Proving the ground-state spin of a seven-site cluster with 12 bonds as the repulsion varies

The seven sites have one orbital each, and the 12 bonds are 1–2–3–4–5–6, 1–3, 1–4, 2–5, 2–6, 2–7, 4–6 and 4–7. The Hamiltonian is H = −t Σ hᵢⱼ + U Σ nᵢ↑nᵢ↓, where hᵢⱼ = Σσ (c†ᵢσ cⱼσ + h.c.) hops along a bond. Here t = −1, so energies are in units of |t|.

E(S) is the finite model's lowest energy with eight electrons and total spin S. Which spin is lowest at each point of 6 ≤ U ≤ 16?

Lower bounds are rounded down, intervals where the spin is proved are rounded inwards, and those that contain a crossing outwards. Percentages come from the printed intervals.

The one-electron levels are −2.811, −1 (twice), 0, 0.197, 1 and 3.614, so eight free electrons close a shell below a gap of 0.197. Values on a grid prove nothing in between, but each E is a minimum of functions linear in U, and so is concave. It therefore lies above the chord through any two lower bounds, between their points, and below the straight line ⟨H(U)⟩ of any one trial state, whose slope is that state's number of doubly occupied sites. The lower bounds below come from verified Cholesky factorizations (the numbers of multiplets are 490 for S = 0 and 588 for S = 1; 1.0 s in all), and the lines from the lowest state at each point, rounded upwards.

U | E(0) ≥ | line above E(0) | E(1) ≥ | line above E(1) | other spins ≥
6 | 0.0969 | −7.7359 + 1.3055U | 0.1236 | −7.6854 + 1.3016U | 1.2679
7 | 1.3765 | −7.4124 + 1.2556U | 1.3976 | −7.3433 + 1.2488U | 2.4664
8 | 2.6114 | −7.1154 + 1.2159U | 2.6248 | −7.0328 + 1.2073U | 3.6262
9 | 3.8108 | −6.8455 + 1.1841U | 3.8149 | −6.7544 + 1.1744U | 4.7565
10 | 4.9815 | −6.6015 + 1.1584U | 4.9757 | −6.5066 + 1.1483U | 5.8642
10.8 | 5.9012 | −6.4237 + 1.1413U | 5.8873 | −6.3283 + 1.1311U | 6.7376
12 | 7.2574 | −6.1832 + 1.1201U | 7.2315 | −6.0903 + 1.1102U | 8.0310
13.7 | 9.1410 | −5.8889 + 1.0971U | 9.0988 | −5.8047 + 1.0879U | 9.8372
16 | 11.6372 | −5.5613 + 1.075U | 11.5750 | −5.4935 + 1.0668U | 12.2469

The lines above E(1) from U = 13.7 and 16 meet at U ≈ 14.7488, at a height of 10.2405. The nearest rival chord, under E(0), is at 10.2793 there and clears both ends too, so S = 1 on that whole interval. Between U = 9 and 10, the chord under E(1) minus the line −6.8455 + 1.1841U above E(0) goes from 0.0035 to −0.0198, which gives S = 0 from 9 up to 9.15. Between U = 10 and 9, the chord under E(0) minus the line −6.5066 + 1.1483U above E(1) goes from 0.0051 to −0.0173, which gives S = 1 from 10 down to 9.78. The points were chosen one at a time, each near the middle of a stretch that was still open, skipping any where the two lowest E(S) nearly tie numerically at both ends. Using every interval's chords and the lines from its two ends, they decide this much:

point added | proved | share of the range left open
6 and 16 | S = 0 on (6, 6.16); S = 1 on (15.3, 16) | 91%
12 | S = 0 on (6, 6.21); S = 1 on (11.7, 13.65) and (13.81, 16) | 57%
8 | S = 0 on (6, 6.48) and (7.63, 8.2); S = 1 on (11.51, 13.65) and (13.81, 16) | 46%
10 | S = 0 on (6, 6.48) and (7.63, 8.32); S = 1 on (9.87, 10.49), (11.09, 13.65) and (13.81, 16) | 35%
9 | S = 0 on (6, 6.48) and (7.63, 9.15); S = 1 on (9.78, 10.49), (11.09, 13.65) and (13.81, 16) | 25%
7 | S = 0 on (6, 9.15); S = 1 on (9.78, 10.49), (11.09, 13.65) and (13.81, 16) | 14%
10.8 | S = 0 on (6, 9.15); S = 1 on (9.78, 13.65) and (13.81, 16) | 7.9%
13.7 | S = 0 on (6, 9.15); S = 1 on (9.78, 16) | 6.3%

The singlet and the triplet cross somewhere in 9.15 ≤ U ≤ 9.78. At U = 9 their lines' slopes are 1.1841 and 1.1744, so raising U favours the triplet.